Ground-state energy of soft matter on a line with the harmonic contact repulsion max(0, 1 − r/2.3)²

Identical classical particles lie on a line at mean density 1, with the pair energy v(r) = max(0, 1 − r/2.3)². They may coincide. Bound e₀, the infimum of the energy per particle e over all periodic configurations, with any cell and any number of particles in it.

Bounds are rounded outwards (lower ones down, upper ones up) after allowing for numerical error, which can move even a round value. Unless stated otherwise, gaps come from the printed bounds, and shares of the gap are rounded so that they add up.

Poisson summation gives, for any smooth and rapidly falling radial h,
e = [ĥ(0) − h(0)]/2 + ½ Σ n (v − h)(r) + ½ Σ m ĥ(k),
where n is the mean number of partners at distance r, m ≥ 0 is the Bragg intensity at |k| > 0 (1 for each reciprocal vector of a lattice), and transforms use exp(−2πik·x). The first term is Cohn and Kumar's bound if h ≤ v and ĥ ≥ 0. Numerically v̂(0) = 1.533, and v̂ stays above −10⁻⁵ up to k = 4.

The best trial crystal from a wider scan, and four of its rivals, with each pair on a site costing v(0) = 1. Both v and e use the unrounded r, and e covers all shells, with the tail bounded.
crystal | per site | first three r (n) on other sites | v(r) | e, at most
evenly spaced | 1 | 1 (2), 2 (2), 3 (2) | 0.319, 0.0170, 0 | 0.3364840
evenly spaced | 2 | 2 (4), 4 (4), 6 (4) | 0.0170, 0, 0 | 0.535
evenly spaced | 3 | 3 (6), 6 (6), 9 (6) | 0, 0, 0 | 1.001
evenly spaced | 4 | 4 (8), 8 (8), 12 (8) | 0, 0, 0 | 1.51
evenly spaced | 5 | 5 (10), 10 (10), 15 (10) | 0, 0, 0 | 2.01
Here v is convex, so Jensen's inequality for the j-th neighbours, whose mean distance is j, already proves even spacing optimal. What follows shows how well the Fourier method recovers that.

A certificate of degree 3. With x = 0.5πr² and y = πk²/0.5, the transform takes x, x², x³ times e⁻ˣ to 0.5 − y, 0.75 − 3y + y², 1.875 − 11.25y + 7.5y² − y³ times 0.5^(−1/2) e⁻ʸ. So
h = (0.717 + 0.199x + 0.261x² − 0.0363x³) e⁻ˣ has
ĥ = 0.5^(−1/2) (0.9441875 − 0.573625y − 0.01125y² + 0.0363y³) e⁻ʸ.
Interval arithmetic proves h ≤ v and ĥ ≥ 0. It's nearly tight at r = 0.93 (v = 0.3548, h = 0.3542), r = 2.29 (v = 1.890×10⁻⁵, h = −5.912×10⁻⁵) and k = 0.63 (ĥ = 0.00078). With ĥ(0) = 1.3353 it gives e₀ ≥ 0.309.

Higher degrees, verified in the same way, with the best of five widths. Gaps are relative to the upper bound. The shells (uncertified) are the first with a weight over 0.001 in the relaxed optimum, the cheapest n, m ≥ 0 that obey Poisson's formula to that degree. No configuration need have them.
degree | x/πr² | r (n) | k (m) | lower bound | gap | seconds (for that width)
3 | 0.5 | 0.932 (1.75), 2.285 (11.1) | 0.625 (0.3) | 0.3101 | 7.8% | 0.05
7 | 0.5 | 0.99 (1.91), 1.531 (0.32), 2.1 (2.04) | 0.988 (1.89) | 0.335519 | 0.29% | 0.07
15 | 0.8 | 0.968 (1.53), 1.146 (0.52), 1.78 (0.17) | 0.985 (1.86), 1.341 (0.21) | 0.3364049 | 0.024% | 0.1
27 | 1 | 0.962 (1.34), 1.096 (0.67), 1.405 (0.037) | 0.986 (1.86), 1.324 (0.18) | 0.3364181 | 0.020% | 0.3
41 | 1 | 0.965 (1.38), 1.093 (0.61), 1.296 (0.045) | 0.986 (1.87), 1.319 (0.17) | 0.3364209 | 0.019% | 0.7
So 0.3364209 ≤ e₀ ≤ 0.3364840.

The gap, from unrounded values, shell by shell in the best trial state:
shell | n or m | share of gap
r = 1 | 2 | 1.9%
r = 2 | 2 | 5.8%
r = 3 | 2 | 5.8%
k = 1 | 2 | 39.8%
k = 2 | 2 | 4.1%
k = 3 | 2 | 30.7%
Farther shells supply 11.9%.

The last h also proves e₀ ≥ 0.71077ρ − 0.3743491 at every density ρ.

The relaxed optimum ignores that particles are indivisible. Its shells, unrounded, give the count X in a random interval of length 1.3 the variance 0.199, but an integer with that mean has at least 0.21. Averaging (X − 1)(X − 2) ≥ 0 gives Yamada's condition Σ n γ(r) ≥ 0.6, where γ is the overlap of two such windows, which ends at r = 1.3. So h + λγ ≤ v adds 0.3λ to the bound. With λ ≈ 0.19 and a new h of degree 41, 0.3364498 ≤ e₀ ≤ 0.3364840, which closes 46% of the gap. The first shells move to r (n) = 1 (2), 2 (2), 3 (2), 4.002 (2).